Sturmian bounds for H₉⁸⁺ as a piece of the square lattice

Nuclei 1–9, each of charge 1, are fixed in the xy plane at (0,0), (0,1), (0,2), (1,2), (1,3), (2,3), (2,4), (3,4) and (4,4), in units of 0.5. An electron in ℝ³, at distances r₁, …, r₉ from them, has H = −½Δ − 1/r₁ − … − 1/r₉ in atomic units. We enclose its ground energy E.

Bounds are rounded outwards (lower ones down, upper ones up), and the ratios Mv/v up for E's lower bound and down for its upper one. Gaps and percentages of −E come from the printed bounds.

The point group C₂v makes the sites within {1,9}, {2,8}, {3,7} and {4,6} equivalent. The table gives the distances Rᵢⱼ, the potential of the other charges Zⱼ, and ⟨H⟩ (rounded up) in each nucleus's own 1s orbital. Distances, overlaps and matrices are shown rounded, but used unrounded.
site | to 1,9 | to 2,8 | to 3,7 | to 4,6 | to 5 | Σ Zⱼ/Rᵢⱼ | 1s energy
1 | 2.83 | 0.5, 2.5 | 1, 2.24 | 1.12, 1.80 | 1.58 | 6.28 | −5.06
2 | 0.5, 2.5 | 2.12 | 0.5, 1.80 | 0.707, 1.41 | 1.12 | 8.44 | −5.77
3 | 1, 2.24 | 0.5, 1.80 | 1.41 | 0.5, 1.12 | 0.707 | 9.02 | −6.09
4 | 1.12, 1.80 | 0.707, 1.41 | 0.5, 1.12 | 0.707 | 0.5 | 9.88 | −6.44
5 | 1.58 (×2) | 1.12 (×2) | 0.707 (×2) | 0.5 (×2) | – | 9.88 | −6.45
Site 5 gives E ≤ −6.45, and merging all 9 units of charge gives E ≥ −40.5.

In the inner product of −½Δ + k²/2, k/rᵢ = Σₙ Pᵢₙ/n, where Pᵢₙ projects on the n² Sturmians of shell n about site i (hydrogen orbitals, all with exponent k). So H ≥ −k²/2 exactly when K = Σ ZᵢPᵢₙ/n is at most k (Birman–Schwinger). Past shell N, replacing 1/n by 1/(N+1) raises K and gives a lower bound on E, while replacing it by 0 gives an upper bound. As Σₙ Pᵢₙ = 1, either leaves a finite matrix.

For N = 1, K ≤ 4.5 + ½Σ ZᵢPᵢ₁, and that sum's nonzero eigenvalues are those of Mᵢⱼ = S(Rᵢⱼ)Zⱼ, with the overlap S(R) = (1+kR)e^(−kR). For a positive v, the top one lies between the least and greatest (Mv)ᵢ/vᵢ (Collatz–Wielandt). At k = 5.4, S(0.5) = 0.249, S(0.707) = 0.106, S(1) = 0.029, S(1.12) = 0.017, S(1.41) = 0.0042, S(1.58) = 0.0019, S(1.80) = 0.00064 and the rest are under 0.0005. Here are M, with its columns summed over equivalent sites, and a v:
M | 1,9 | 2,8 | 3,7 | 4,6 | 5 | v | Mv/v
1 | 1.000 | 0.249 | 0.029 | 0.017 | 0.002 | 1 | 1.297
2 | 0.249 | 1.000 | 0.249 | 0.110 | 0.017 | 1 | 1.625
3 | 0.029 | 0.249 | 1.004 | 0.265 | 0.106 | 1 | 1.654
4 | 0.017 | 0.110 | 0.265 | 1.106 | 0.249 | 1 | 1.748
5 | 0.004 | 0.034 | 0.212 | 0.497 | 1 | 1 | 1.747
So K ≤ 4.5 + 1.748/2 ≤ 5.4, and E ≥ −14.58.
For the upper bound, K ≥ Σ ZᵢPᵢ₁. At k = 2.9, S(0.5) = 0.575, S(0.707) = 0.392, S(1) = 0.215, S(1.12) = 0.166, S(1.41) = 0.084, S(1.58) = 0.057, S(1.80) = 0.033, S(2.12) = 0.015, S(2.24) = 0.011, S(2.5) = 0.0059 and S(2.83) = 0.0025. Here are M, with its columns summed over equivalent sites, and a v:
M | 1,9 | 2,8 | 3,7 | 4,6 | 5 | v | Mv/v
1 | 1.003 | 0.581 | 0.226 | 0.199 | 0.057 | 2 | 2.965
2 | 0.581 | 1.015 | 0.608 | 0.477 | 0.166 | 3 | 3.284
3 | 0.226 | 0.608 | 1.084 | 0.740 | 0.392 | 4 | 3.069
4 | 0.199 | 0.477 | 0.740 | 1.392 | 0.575 | 5 | 2.925
5 | 0.114 | 0.332 | 0.785 | 1.149 | 1 | 5 | 3.021
So K reaches 2.925 ≥ 2.9, and E ≤ −4.205.

More shells, with k tuned, give these bounds in interval arithmetic. Only functions invariant under C₂v are needed, as the ground state is positive.
N | functions | tail 9/(N+1) | lower | upper | gap/(−E) | time
1 | 5 | 9/2 | −14.3 | −4.4 | 108% | 20 ms
2 | 19 | 3 | −10.5 | −6.5 | 43% | 20 ms
3 | 47 | 9/4 | −9.59 | −7.86 | 19% | 20 ms
4 | 93 | 9/5 | −9.34 | −8.61 | 7.9% | 30 ms
6 | 258 | 9/7 | −9.24 | −9.10 | 1.5% | 50 ms
8 | 550 | 1 | −9.217 | −9.181 | 0.39% | 0.2 s
12 | 1659 | 9/13 | −9.2108 | −9.2032 | 0.083% | 2.5 s
From N = 8 to 12 the gap falls like N^−3.8. The upper bound passes site 5's −6.45 by N = 2. An uncertified Ritz calculation in 423 Gaussians gives −9.2079.

A cut only misprices the weight beyond it. Here, uncertified, are the N = 12 trial state's weights ⟨Pᵢₙ⟩ in percent, the Gaussians' ⟨1/rᵢ⟩ = −∂E/∂Zᵢ, and the same derivative of the N = 2 lower bound.
site | n=1 | 2 | 3 | 4 | 5 | 6 | n>6 | ⟨1/rᵢ⟩ | at N=2
1 | 1.4 | 7.2 | 19.2 | 27.2 | 22.4 | 11.7 | 10.9 | 0.718 | 1.21
2 | 8.6 | 21.4 | 29.1 | 22.0 | 10.9 | 4.1 | 3.9 | 1.05 | 1.48
3 | 20.4 | 34.1 | 26.1 | 12.5 | 4.0 | 1.4 | 1.5 | 1.40 | 1.79
4 | 39.6 | 38.1 | 16.3 | 3.9 | 1.3 | 0.3 | 0.5 | 1.81 | 2.14
5 | 45.0 | 40.6 | 11.5 | 2.0 | 0.4 | 0.2 | 0.3 | 1.93 | 2.25
So ⟨−½Δ⟩ ≈ −9.208 + 2×0.718 + 2×1.05 + 2×1.40 + 2×1.81 + 1.93 ≈ 2.7. Cutting only some sites from 8 shells to 2 drops the lower bound from −9.217 to −9.792 for {1,9} (6.2% of −E), −9.503 for {2,8} (3.1%), −9.349 for {3,7} (1.4%), −9.261 for {4,6} (0.48%) and −9.228 for {5} (0.12%).

Changing the charge of {3,7}, at N = 8:
charge | E
0.25 | [−7.197, −7.171]
0.5 | [−7.852, −7.825]
0.75 | [−8.526, −8.494]
1 | [−9.217, −9.181]
1.25 | [−9.928, −9.884]
1.5 | [−10.660, −10.605]
E is concave in it, with slope −2⟨1/r₃⟩. So the chords from 1 to 0.5 and 1.5 prove 1.3 ≤ ⟨1/r₃⟩ ≤ 1.48.